Temple and Schur bounds for Fe₃ as a sulfide-bridged triangle

All 3 sites are Fe²⁺ (s = 2). H = Σ J Sᵢ·Sⱼ over 3 bonds (model values, cm⁻¹):
J = 120 on 1–2
J = 110 on 2–3
J = 90 on 1–3
Bound E(S), the lowest energy of total spin S, and find the ground state's spin.

Bounds are rounded outwards (lower ones down, upper ones up), and the terms of Schur's sum are rounded up. Errors and differences come from the printed numbers.

With S(…) summing spins, H is H₀ = 90 S₁·S₃ + 110 S(1,3)·S₂ plus V = 10 S₁·S₂. If S(1,3) has spin a, H₀ has Kambe's levels ε = −10 a(a+1) + 55 S(S+1) − 870. Also 10 S₁·S₂ ≥ −10×2×(2 + 1) = −60.

By Weyl, a sector's nth level is at least its nth ε − 60; ρ is this bound for n = 2. Its first Kambe state has ⟨H⟩ = η ≥ E, where each bond of V adds J × projection factors × the dot product of the groups it joins. V's squared elements w to other states follow from 6j symbols, and only nonzero ones are listed. Temple gives E ≥ η − Σw/(ρ − η) if η < ρ. The Schur complement gives E ≥ L if L < ρ and Σ w/(ε − 60 − L) ≤ η − L.

S = 1, 3 multiplets: a = 3 at ε = −880, 2 at −820, 1 at −780.
  η = −880 + 10×(1/2)×(−8) = −920, and ρ = −880.
  To a = 2 at −820: w = 10²×8/5 = 160
  Temple: E ≥ −920 − 160/40 ≥ −924.00.
  Schur: L = −923.67 works, as 160/43.67 ≤ 3.664 ≤ 3.67.

S = 0, 1 multiplet: a = 2 at ε = −930.
  η = −930 + 10×(1/2)×(−6) = −960, which is E.

Diagonalization certifies −922.143 ≤ E(1) ≤ −922.142. Errors from that upper end, relative to η − E ≈ −920 + 922.142 = 2.142, with Schur and Ritz keeping the lowest Kambe states exactly:
  Weyl: ≥ −940 (834%)
  Temple: ≥ −924.00 (87%)
  1 state: ≥ −923.67 (71%), ≤ −920 (100%)
  2 states: ≥ −922.182 (1.9%), ≤ −922.075 (3.1%)
Second-order perturbation theory, −920 − 160/60 ≈ −922.67, is too low by 25% of η − E.

For other spins Weyl gives E(2) ≥ −800 from a = 4, E(3) ≥ −470 from a = 4, E(4) ≥ −30 from a = 4, and no less for the rest. So S = 0 is lowest, by between −922.143 + 960 = 37.857 and −922.142 + 960 = 37.858 cm⁻¹.